# A lower bound from separate bonds, with squares for the couplings between them: two C–H σ bonds and one lone pair of the molecule CN=[SiH2] with its C–H6 bond stretched to 1.25 Å

The molecule CH₅NSi (SMILES CN=[SiH2]), with its C–H6 bond stretched from 1.09 to 1.25 Å. Bond lengths in Å: C–H5 1.09. We keep 6 electrons in 5 atom-centred combinations of RHF/6-31G* orbitals, and freeze the other 26. They are 1 = sp(C→H5), 2 = s(H5), 3 = sp(N), 4 = sp(C→H6), 5 = s(H6). Only the Coulomb integrals (pp|qq) and the larger exchange integrals (pq|pq) are kept, and the mean field of the others is included in h.

H = Σ h_pq E_pq + ½ Σ (pq|rs) (E_pq E_rs − δ_qr E_ps), where E_pq = a†_p↑ a_q↑ + a†_p↓ a_q↓. It is defined by these rounded integrals, in units of 5 millihartree, with h_pq = h_qp and (pq|rs) = (qp|rs) = (rs|pq). Any others are zero.
h11 = −498, h22 = −383, h33 = −432, h44 = −492, h55 = −375, h12 = −81, h13 = 11, h14 = −13, h15 = −8, h23 = −4, h24 = −7, h25 = −11, h34 = 11, h35 = −4, h45 = −64
(11|11) = 160, (11|22) = 99, (11|33) = 57, (11|44) = 127, (11|55) = 69, (22|22) = 162, (22|33) = 43, (22|44) = 74, (22|55) = 50, (33|33) = 136, (33|44) = 58, (33|55) = 42, (44|44) = 152, (44|55) = 90, (55|55) = 153
(14|14) = 13

Proved bounds are rounded outwards, the gaps between them come from the printed numbers, and a number after “at most” is rounded up. Means, estimates and other approximate numbers below are rounded one at a time, so a list of them can miss its exact total in the last digit, and one that shows as zero may just be small. The bounds and gains that are used to compare choices come from unrounded coefficients, so a proof with rounded ones can differ from them. Choices that are combined are tuned again together, so their gains do not simply add.

The aim is to bound the lowest energy E of 6 electrons from below, while solving nothing larger than two orbitals. Write E12 for E_pq with p = 1 and q = 2, n1 = E11, T12 = E12 + E21, d1 = n1 (n1 − 1)/2 for double occupation, and |X|² = X†X.

An exchange integral K = (pq|pq) contributes −½ K n_p n_q − 2K S_p·S_q + K P_pq to H, where S_p is the spin in orbital p and P_pq = (E_pq² + E_qp²)/2 moves a pair. Between fragments, count its first term as part of the Coulomb repulsion.

## Choosing the fragments

Keep together pairs of orbitals that form bonds in the Hartree–Fock state, and give each fragment the number of electrons that it has there, rounded:
A: orbitals 1 and 2, joined by h12 = −81, with two electrons
B: orbital 3, with two electrons
C: orbitals 4 and 5, joined by h45 = −64, with two electrons
Solving each bond in the mean field of the rest gives occupations near m = (1.1, 0.9, 2, 1, 1). The potential that these put on each orbital from the other fragments is (303.5, 210, 201.4, 315.15, 204.9). Measure each fragment's excess of electrons Q, and each bond's dipole D, from them:
QA = n1 + n2 − 2, QB = n3 − 2, QC = n4 + n5 − 2
DA = (n1 − n2)/2 − 0.1, DC = (n4 − n5)/2

Then, with the mean field's double counting as the constant,
H = −722.85 + HA + HB + HC + W + 11 T13 − 13 T14 − 8 T15 − 4 T23 − 7 T24 − 11 T25 + 11 T34 − 4 T35 − 26 S1·S4 + 13 P14
HA = −194.5 n1 − 173 n2 + 160 d1 + 162 d2 + 99 n1 n2 − 81 T12
HB = −230.6 n3 + 136 d3
HC = −176.85 n4 − 170.1 n5 + 152 d4 + 153 d5 + 90 n4 n5 − 64 T45
W = 50 QA QB + 78.375 QA QC + 37.75 QA DC + 50 QB QC + 14 QB DA + 16 QB DC + 32.75 QC DA + 27.5 DA DC

## A trial state

Each bond's lowest singlet comes from a 3 × 3 matrix. With the electrons created in the order of their orbitals, up before down, the fragments' states are close to
φA = 46|20⟩ + 50|↑↓⟩ − 50|↓↑⟩ + 37|02⟩, with ⟨HA⟩ ≈ −403.48 and ⟨DA²⟩ ≈ 0.40
φB = |2⟩, with ⟨HB⟩ ≈ −325.20
φC = 41|20⟩ + 50|↑↓⟩ − 50|↓↑⟩ + 37|02⟩, with ⟨HC⟩ ≈ −357.58 and ⟨DC²⟩ ≈ 0.38
From the unrounded means, their product Φ has an energy of about −1809.12. Mixing in a little of what the couplings do to it, in amounts that are tuned numerically with the whole of H, gives
ψ = (1 − 0.07 DA DC − 0.06 E13 + 0.02 E14 + 0.02 E15 + 0.03 E23 + 0.02 E25 + 0.02 E41 + 0.02 E42 − 0.07 E43 + 0.02 E51 + 0.02 E52 + 0.03 E53) Φ
and summing exactly over its determinants shows that E ≤ −1812.17.

## A first bound

Each T lies between −2 and 2, so the hops between fragments contribute at least −138. Each P_pq − 2 S_p·S_q is at least −1, as its two parts act on different occupations, so the exchange contributes at least −13. W has only cross terms, and since 2xy ≥ −x² − y², it becomes a sum of squares once enough of each Q² and D² is added. What is added is subtracted from that fragment's Hamiltonian. The amounts are tuned numerically. A Q² costs nothing so long as the fragment still prefers its own number of electrons, but a D² costs its mean value, so the tuning keeps those small.

Completing squares exactly, with the last Q eliminated, confirms that
W + 98.4 QA² + 76.9 QB² + 87.1 QC² + 19 DA² + 20.3 DC² ≥ 0.
Subtract from each fragment's Hamiltonian all the terms that were added for it to complete squares, and also μQ, with μ = −7, which changes nothing as the Q add up to zero. Its lowest levels with each number of electrons, rounded down, are then these.

| fragment | 0 | 1 | 2 | 3 | 4 |
| --- | --- | --- | --- | --- | --- |
| A | −407.79 | −375.58 | −411.44 | −370.19 | −396.79 |
| B | −321.60 | −314.50 | −325.20 | none | none |
| C | −362.40 | −336.74 | −365.73 | −337.22 | −363.30 |

Adding the lowest of each gives E ≥ −722.85 − 138 − 13 − 411.44 − 325.2 − 365.73 = −1976.22.

The lower bound is at most 164.05 below the upper bound. Evaluating each nonnegative part in ψ shows where that slack lies.

| part | slack |
| --- | --- |
| the bound on the hops | 132.45 |
| the bound on the exchange | 13.00 |
| the quadratic form | 16.79 |
| fragment A, above its lowest level | 0.76 |
| fragment B, above its lowest level | 0.18 |
| fragment C, above its lowest level | 0.86 |
| rounding of the total and of the rows above | 0.01 |

## What to improve

The couplings lower the energy from Φ to ψ by only about 3.05, as they act at second order, while this bound pays for them at first order. The cure is to use squares whose large part gives zero on Φ.

For the hops, it may help to use each bond's bonding and antibonding orbitals, which are nearly full and nearly empty unless the bond is stretched. Name them after the bond, with a star for antibonding. Before normalizing, simple ones are
A = (1, 1) and A* = (1, −1) on orbitals 1 and 2, with ⟨nA*⟩ ≈ 0.02 in φA
C = (1, 1) and C* = (1, −1) on orbitals 4 and 5, with ⟨nC*⟩ ≈ 0.03 in φC
Between the normalized orbitals, the hops are
(7/√2) T(A, 3) + (15/√2) T(A*, 3) − 19.5 T(A, C) − 0.5 T(A, C*) − 1.5 T(A*, C) − 4.5 T(A*, C*) + (7/√2) T(3, C) + (15/√2) T(3, C*)

With the best coefficients, better squares would gain this much (computed, not proved).

| better squares for | gain |
| --- | --- |
| the hops as they stand | 87.14 |
| the hops in terms of bonding and antibonding orbitals | 127.73 |
| the exchange | 10.13 |
| the dipoles | 15.17 |

Combined with the exchange and the dipoles, the two ways of treating the hops would gain about 118.94 and 155.23 in all, when tuned together. Treat the hops in terms of bonding and antibonding orbitals, the exchange and the dipoles.

Besides rounding, two things can make a proof fall short: its tuning leaves safety margins, and it doesn't split a coupling between two fragments if either unrounded part would be under a fifth of it.

## Squares for the hops that Pauli's principle blocks

A hop τ T between two nearly full orbitals p and q can hardly act. Summing over spin, |α a_p† − τ a_q†|²/α = τ T_pq + α (2 − n_p) + (τ²/α)(2 − n_q), in which both new terms nearly vanish on Φ. Between two nearly empty orbitals, use |α a_p + τ a_q|²/α in the same way. With α tuned, and rounding up,
(7/√2) T(A, 3) + 4.07(2 − nA) + 6.03(2 − n3) ≥ 0
−19.5 T(A, C) + 21(2 − nA) + 18.11(2 − nC) ≥ 0
−4.5 T(A*, C*) + 4.92 nA* + 4.12 nC* ≥ 0
(7/√2) T(3, C) + 6.53(2 − n3) + 3.76(2 − nC) ≥ 0

## Squares for the charge transfer

Let [Q > 0] and [Q < 0] project on too many and too few electrons in the fragment of orbital p. Removing an electron from p either starts from Q > 0 or ends at Q < 0, so, summing over spin,
|α a_p [Q > 0] + τ a_q|²/α + |α′ a_p† [Q < 0] − τ a_q†|²/α′ = τ T_pq + α n_p [Q > 0] + (τ²/α) n_q + α′ (2 − n_p) [Q < 0] + (τ²/α′)(2 − n_q).
The terms with α and α′ act only on ionized fragments, whose levels have room to come down. A hop's coefficient can be split into a part τ for each of its ends, to use the room in both fragments. With tuned values, and rounding up,
(8/√2) T(A*, 3) + 41 nA* [QA > 0] + 0.79 n3 + 15(2 − nA*) [QA < 0] + 2.14(2 − n3) ≥ 0
(7/√2) T(A*, 3) + 32(2 − n3) [QB < 0] + 0.77(2 − nA*) ≥ 0
−0.5 T(A, C*) + 0.86 nA [QA > 0] + 0.3 nC* + 10(2 − nA) [QA < 0] + 0.03(2 − nC*) ≥ 0
−1.5 T(A*, C) + 1.6 nC [QC > 0] + 1.41 nA* + 19(2 − nC) [QC < 0] + 0.12(2 − nA*) ≥ 0
(9/√2) T(3, C*) + 42(2 − n3) [QB < 0] + 0.97(2 − nC*) ≥ 0
(6/√2) T(3, C*) + 31 nC* [QC > 0] + 0.59 n3 + 7(2 − nC*) [QC < 0] + 2.58(2 − n3) ≥ 0

## Squares for the exchange

The spin S_p of one orbital in a bond turns the bond's singlet into its triplet. So does the anti-Hermitian spin current S_pq − S_qp, where S_pq = ½ a_p† σ a_q with σ the Pauli matrices. A combination Y of the two annihilates the singlet if, apart from its sign, the current's coefficient is the covalent amplitude divided by the sum of the ionic ones. Rounding that gives
Y1 = S1 − 0.6(S12 − S21)
Y4 = S4 − 0.64(S45 − S54)

For a spin S_r in another fragment, summing over components, |α Y_p + ½ τ S_r|²/α = τ S_p·S_r + α |Y_p|² + (τ²/4α) S_r², and α can grow until an excited level of p's fragment comes down to its ground state. With tuned values, and rounding up,
−16 S1·S4 + 49|Y1|² + 1.31 S4² ≥ 0
−10 S1·S4 + 29|Y4|² + 0.87 S1² ≥ 0

Removing a pair from orbital p, with b_p = a_p↓ a_p↑, either starts from Q > 0 in its fragment or ends at Q < −1. With brackets for the projectors on these, and e_p = 1 − n_p + d_p for an empty orbital, the squares |α b_p [Q > 0] + τ b_q|²/α + |α′ b_p† [Q < −1] + τ b_q†|²/α′ give, after rounding up,
9 P14 + 28 d1 [QA > 0] + 2.9 d4 + 87 e1 [QA < −1] + 0.94 e4 ≥ 0
4 P14 + 13 d4 [QC > 0] + 1.24 d1 + 50 e4 [QC < −1] + 0.32 e1 ≥ 0

## Squares for the dispersion

Give half of each product of two dipoles to each of its bonds. The terms of W with a dipole are then Σ D V, where the fields are
VA = 14 QB + 32.75 QC + 13.75 DC
VC = 37.75 QA + 16 QB + 13.75 DA
D doesn't vanish on a bond's state φ, but the anti-Hermitian current E_pq − E_qp excites φ in nearly the same way. So R = D + y (E_pq − E_qp) nearly annihilates it, when y minimizes the length of Rφ:
RA = DA − 0.41(E12 − E21), with ⟨|RA|²⟩ ≈ 0.000 in φA
RC = DC − 0.39(E45 − E54), with ⟨|RC|²⟩ ≈ 0.002 in φC
The current drops out of the cross term of the square w |R + V/2w|² = w |R|² + D V + V²/4w, because it commutes with V. That replaces D V by −V²/4w, a polarization energy, and subtracts w |R|² from the bond's Hamiltonian. So w can grow until that brings one of the bond's other levels down to φ. Tuning all the coefficients together gives w = 56 for A and w = 51.7 for C. What is left of W is its terms with two Q, which we call W′.

## The improved bound

Completing squares exactly, with the last Q eliminated, confirms that
W′ − VA²/224 − VC²/206.8 + 53.6 QA² + 4 QB² + 52.8 QC² + 1.6 DA² + 1.5 DC² ≥ 0.
Subtract from each fragment's Hamiltonian all the terms that were added for it to complete squares, and also μQ, with μ = 1, which changes nothing as the Q add up to zero. Its lowest levels with each number of electrons, rounded down, are then these.

| fragment | 0 | 1 | 2 | 3 | 4 |
| --- | --- | --- | --- | --- | --- |
| A | −402.22 | −405.51 | −407.62 | −405.08 | −359.60 |
| B | −196.56 | −326.26 | −327.96 | none | none |
| C | −357.88 | −360.89 | −362.77 | −360.70 | −332.04 |

Adding the lowest of each gives E ≥ −722.85 − 407.62 − 327.96 − 362.77 = −1821.2.

The lower bound is at most 9.03 below the upper bound. Evaluating each nonnegative part in ψ shows where that slack lies.

| part | slack |
| --- | --- |
| the squares for T(A, 3) | 0.24 |
| the squares for T(A*, 3) | 1.41 |
| the squares for T(A, C) | 1.01 |
| the squares for T(A, C*) | 0.09 |
| the squares for T(A*, C) | 0.26 |
| the squares for T(A*, C*) | 0.24 |
| the squares for T(3, C) | 0.26 |
| the squares for T(3, C*) | 1.26 |
| the squares for S1·S4 | 1.09 |
| the squares for P14 | 1.34 |
| the square with RA | 0.14 |
| the square with RC | 0.25 |
| the quadratic form | 0.60 |
| fragment A, above its lowest level | 0.36 |
| fragment B, above its lowest level | 0.03 |
| fragment C, above its lowest level | 0.44 |
| rounding of the total and of the rows above | 0.01 |

## Result

So −1821.20 ≤ E ≤ −1812.17 is proved for this Hamiltonian. The window is 9.03 wide (about 45 millihartree). Diagonalizing in floating point gives E ≈ −1812.47, which isn't part of the proof.

# The same method for 6 electrons in 6 orbitals of the singlet C=[SiH][C]N with its Si–H7 bond stretched to 2.90 Å

The singlet C₂H₅NSi (SMILES C=[SiH][C]N, with its heavy atoms numbered from the left), with its Si–H7 bond stretched from 1.46 to 2.90 Å. Bond lengths in Å: C1–Si 1.76; C1–H5 1.08. We keep 6 electrons in 6 atom-centred combinations of RHF/6-31G* orbitals, and freeze the other 32. They are 1 = sp(C1→H5), 2 = s(H5), 3 = sp(Si→H7), 4 = s(H7), 5 = p(C1), 6 = p(Si). Only the Coulomb integrals (pp|qq) and the larger exchange integrals (pq|pq) are kept, and the mean field of the others is included in h. Off-diagonal elements of h that are smaller than 20 millihartree are dropped.

H = Σ h_pq E_pq + ½ Σ (pq|rs) (E_pq E_rs − δ_qr E_ps), where E_pq = a†_p↑ a_q↑ + a†_p↓ a_q↓. It is defined by these rounded integrals, in units of 10 millihartree, with h_pq = h_qp and (pq|rs) = (qp|rs) = (rs|pq). Any others are zero.
h11 = −219, h22 = −174, h33 = −154, h44 = −128, h55 = −197, h66 = −144, h12 = −42, h13 = −2, h14 = 2, h24 = −2, h34 = −7, h56 = −10
(11|11) = 80, (11|22) = 50, (11|33) = 23, (11|44) = 14, (11|55) = 58, (11|66) = 25, (22|22) = 82, (22|33) = 19, (22|44) = 13, (22|55) = 37, (22|66) = 19, (33|33) = 43, (33|44) = 24, (33|55) = 23, (33|66) = 34, (44|44) = 60, (44|55) = 13, (44|66) = 18, (55|55) = 57, (55|66) = 26, (66|66) = 38
(15|15) = 6, (36|36) = 3

The aim is to bound the lowest energy E of 6 electrons from below, while solving nothing larger than two orbitals.

## Choosing the fragments

Keep together pairs of orbitals that form bonds in the Hartree–Fock state, and give each fragment the number of electrons that it has there, rounded:
A: orbitals 1 and 2, joined by h12 = −42, with two electrons
B: orbitals 3 and 4, joined by h34 = −7, with two electrons
C: orbitals 5 and 6, joined by h56 = −10, with two electrons
Solving each bond in the mean field of the rest gives occupations near m = (1.1, 0.9, 1, 1, 1.1, 0.9). The potential that these put on each orbital from the other fragments is (120, 89.8, 96.95, 57.6, 129.8, 95.1). Measure each fragment's excess of electrons Q, and each bond's dipole D, from them:
QA = n1 + n2 − 2, QB = n3 + n4 − 2, QC = n5 + n6 − 2
DA = (n1 − n2)/2 − 0.1, DB = (n3 − n4)/2, DC = (n5 − n6)/2 − 0.1

Then, with the mean field's double counting as the constant,
H = −297.87 + HA + HB + HC + W − 2 T13 + 2 T14 − 2 T24 − 12 S1·S5 + 6 P15 − 6 S3·S6 + 3 P36
HA = −99 n1 − 84.2 n2 + 80 d1 + 82 d2 + 50 n1 n2 − 42 T12
HB = −57.05 n3 − 70.4 n4 + 43 d3 + 60 d4 + 24 n3 n4 − 7 T34
HC = −67.2 n5 − 48.9 n6 + 57 d5 + 38 d6 + 26 n5 n6 − 10 T56
W = 17.25 QA QB + 34 QA QC + 7.5 QA DB + 24 QA DC + 21.625 QB QC + 2.5 QB DA − 7.25 QB DC + 12 QC DA + 12.25 QC DB + 3 DA DB + 12 DA DC − 4.5 DB DC

## A trial state

Each bond's lowest singlet comes from a 3 × 3 matrix. With the electrons created in the order of their orbitals, up before down, the fragments' states are close to
φA = 49|20⟩ + 50|↑↓⟩ − 50|↓↑⟩ + 36|02⟩, with ⟨HA⟩ ≈ −204.13 and ⟨DA²⟩ ≈ 0.41
φB = 18|20⟩ + 50|↑↓⟩ − 50|↓↑⟩ + 24|02⟩, with ⟨HB⟩ ≈ −109.43 and ⟨DB²⟩ ≈ 0.15
φC = 39|20⟩ + 50|↑↓⟩ − 50|↓↑⟩ + 24|02⟩, with ⟨HC⟩ ≈ −102.67 and ⟨DC²⟩ ≈ 0.28
From the unrounded means, their product Φ has an energy of about −714.08. Mixing in a little of what the couplings do to it, in amounts that are tuned numerically with the whole of H, gives
ψ = (1 − 0.08 DA DC − 0.02 E14 + 0.02 E24 + 0.02 E31) Φ
and summing exactly over its determinants shows that E ≤ −714.27.

## A first bound

Each T lies between −2 and 2, so the hops between fragments contribute at least −12. Each P_pq − 2 S_p·S_q is at least −1, as its two parts act on different occupations, so the exchange contributes at least −9.

Completing squares exactly, with the last Q eliminated, confirms that
W + 49.8 QA² + 13.3 QB² + 20 QC² + 8.4 DA² + 6.4 DB² + 14.4 DC² ≥ 0.
Subtract from each fragment's Hamiltonian all the terms that were added for it to complete squares, and also μQ, with μ = −4, which changes nothing as the Q add up to zero. Its lowest levels with each number of electrons, rounded down, are then these.

| fragment | 0 | 1 | 2 | 3 | 4 |
| --- | --- | --- | --- | --- | --- |
| A | −207.29 | −190.10 | −207.64 | −184.46 | −195.69 |
| B | −61.20 | −92.30 | −110.60 | −109.81 | −101.10 |
| C | −88.15 | −98.43 | −107.61 | −104.56 | −105.35 |

Adding the lowest of each gives E ≥ −297.87 − 12 − 9 − 207.64 − 110.6 − 107.61 = −744.72.

The lower bound is at most 30.45 below the upper bound.

| part | slack |
| --- | --- |
| the bound on the hops | 11.84 |
| the bound on the exchange | 9.00 |
| the quadratic form | 8.29 |
| fragment A, above its lowest level | 0.17 |
| fragment B, above its lowest level | 0.22 |
| fragment C, above its lowest level | 0.94 |
| rounding of the total and of the rows above | −0.01 |

## What to improve

The couplings lower the energy from Φ to ψ by only about 0.19, as they act at second order, while this bound pays for them at first order.

For the hops, it may help to use each bond's bonding and antibonding orbitals, which are nearly full and nearly empty unless the bond is stretched. Before normalizing, simple ones are
A = (1, 1) and A* = (1, −1) on orbitals 1 and 2, with ⟨nA*⟩ ≈ 0.02 in φA
B = (1, 1) and B* = (1, −1) on orbitals 3 and 4, with ⟨nB*⟩ ≈ 0.29 in φB
C = (4, 3) and C* = (3, −4) on orbitals 5 and 6, with ⟨nC*⟩ ≈ 0.11 in φC
Between the normalized orbitals, the hops are
−T(A, B) − T(A, B*) + T(A*, B) − 3 T(A*, B*)

With the best coefficients, better squares would gain this much (computed, not proved).

| better squares for | gain |
| --- | --- |
| the hops as they stand | 7.94 |
| the hops in terms of bonding and antibonding orbitals | 10.50 |
| the exchange | 6.38 |
| the dipoles | 8.26 |

Combined with the exchange and the dipoles, the two ways of treating the hops would gain about 23.87 and 26.09 in all, when tuned together. Treat the hops in terms of bonding and antibonding orbitals, the exchange and the dipoles.

## Squares for the hops that Pauli's principle blocks

With α tuned, and rounding up,
−T(A, B) + 2.2(2 − nA) + 0.46(2 − nB) ≥ 0
−3 T(A*, B*) + 7.6 nA* + 1.19 nB* ≥ 0

Bond B doesn't fit that premise well: 2 − nB and nB* both have a mean of about 0.29 in Φ, so its terms don't nearly vanish, and its squares, though still valid, can leave more slack.

## Squares for the charge transfer

With tuned values, and rounding up,
−0.5 T(A, B*) + 1.9 nA [QA > 0] + 0.14 nB* + 3.8(2 − nA) [QA < 0] + 0.07(2 − nB*) ≥ 0
−0.5 T(A, B*) + 3.5 nB* [QB > 0] + 0.08 nA + (2 − nB*) [QB < 0] + 0.25(2 − nA) ≥ 0
0.5 T(A*, B) + 5.2 nA* [QA > 0] + 0.05 nB + 1.5(2 − nA*) [QA < 0] + 0.17(2 − nB) ≥ 0
0.5 T(A*, B) + 0.6 nB [QB > 0] + 0.42 nA* + 5.3(2 − nB) [QB < 0] + 0.05(2 − nA*) ≥ 0

## Squares for the exchange

The spin S_p of one orbital in a bond turns the bond's singlet into its triplet. So does the anti-Hermitian spin current S_pq − S_qp, where S_pq = ½ a_p† σ a_q with σ the Pauli matrices. A combination Y of the two annihilates the singlet if, apart from its sign, the current's coefficient is the covalent amplitude divided by the sum of the ionic ones. Rounding that gives
Y1 = S1 − 0.59(S12 − S21)
Y3 = S3 − 1.19(S34 − S43)
Y6 = S6 + 0.79(S56 − S65)

With tuned values, and rounding up,
−12 S1·S5 + 31|Y1|² + 1.17 S5² ≥ 0
−2 S3·S6 + 2.3|Y3|² + 0.44 S6² ≥ 0
−4 S3·S6 + 6.8|Y6|² + 0.59 S3² ≥ 0

Removing a pair from orbital p, with b_p = a_p↓ a_p↑, either starts from Q > 0 in its fragment or ends at Q < −1. With brackets for the projectors on these, and e_p = 1 − n_p + d_p for an empty orbital, the squares |α b_p [Q > 0] + τ b_q|²/α + |α′ b_p† [Q < −1] + τ b_q†|²/α′ give
5 P15 + 31 d1 [QA > 0] + 0.81 d5 + 23 e1 [QA < −1] + 1.09 e5 ≥ 0
P15 + 9 d5 [QC > 0] + 0.12 d1 + 4.2 e5 [QC < −1] + 0.24 e1 ≥ 0
3 P36 + 10 d6 [QC > 0] + 0.9 d3 + 12 e6 [QC < −1] + 0.75 e3 ≥ 0

## Squares for the dispersion

The terms of W with a dipole are then Σ D V, where the fields are
VA = 2.5 QB + 12 QC + 1.5 DB + 6 DC
VB = 7.5 QA + 12.25 QC + 1.5 DA − 2.25 DC
VC = 24 QA − 7.25 QB + 6 DA − 2.25 DB
D doesn't vanish on a bond's state φ, but the anti-Hermitian current E_pq − E_qp excites φ in nearly the same way. So R = D + y (E_pq − E_qp) nearly annihilates it, when y minimizes the length of Rφ:
RA = DA − 0.42(E12 − E21), with ⟨|RA|²⟩ ≈ 0.001 in φA
RB = DB − 0.21(E34 − E43), with ⟨|RB|²⟩ ≈ 0.004 in φB
RC = DC − 0.31(E56 − E65), with ⟨|RC|²⟩ ≈ 0.005 in φC
Tuning all the coefficients together gives w = 26.7 for A, w = 11.7 for B and w = 16.7 for C.

## The improved bound

Completing squares exactly, with the last Q eliminated, confirms that
W′ − VA²/106.8 − VB²/46.8 − VC²/66.8 + 36 QA² + 11.6 QB² + 16.2 QC² + 1.7 DA² + 1.2 DB² + 0.8 DC² ≥ 0.
Subtract from each fragment's Hamiltonian all the terms that were added for it to complete squares, and also μQ, with μ = −10, which changes nothing as the Q add up to zero. Its lowest levels with each number of electrons, rounded down, are then these.

| fragment | 0 | 1 | 2 | 3 | 4 |
| --- | --- | --- | --- | --- | --- |
| A | −203.13 | −204.62 | −205.54 | −205.20 | −190.21 |
| B | −81.15 | −110.16 | −110.98 | −110.76 | −94.16 |
| C | −102.27 | −101.94 | −104.34 | −104.05 | −97.99 |

Adding the lowest of each gives E ≥ −297.87 − 205.54 − 110.98 − 104.34 = −718.73.

The lower bound is at most 4.46 below the upper bound.

| part | slack |
| --- | --- |
| the squares for T(A, B) | 0.17 |
| the squares for T(A, B*) | 0.29 |
| the squares for T(A*, B) | 0.18 |
| the squares for T(A*, B*) | 0.48 |
| the squares for S1·S5 | 0.62 |
| the squares for P15 | 0.35 |
| the squares for S3·S6 | 0.61 |
| the squares for P36 | 0.12 |
| the square with RA | 0.05 |
| the square with RB | 0.10 |
| the square with RC | 0.25 |
| the quadratic form | 0.74 |
| fragment A, above its lowest level | 0.16 |
| fragment B, above its lowest level | 0.07 |
| fragment C, above its lowest level | 0.25 |
| rounding of the total and of the rows above | 0.02 |

## Result

So −718.73 ≤ E ≤ −714.27 is proved for this Hamiltonian. The window is 4.46 wide (about 45 millihartree). Diagonalizing in floating point gives E ≈ −714.65, which isn't part of the proof.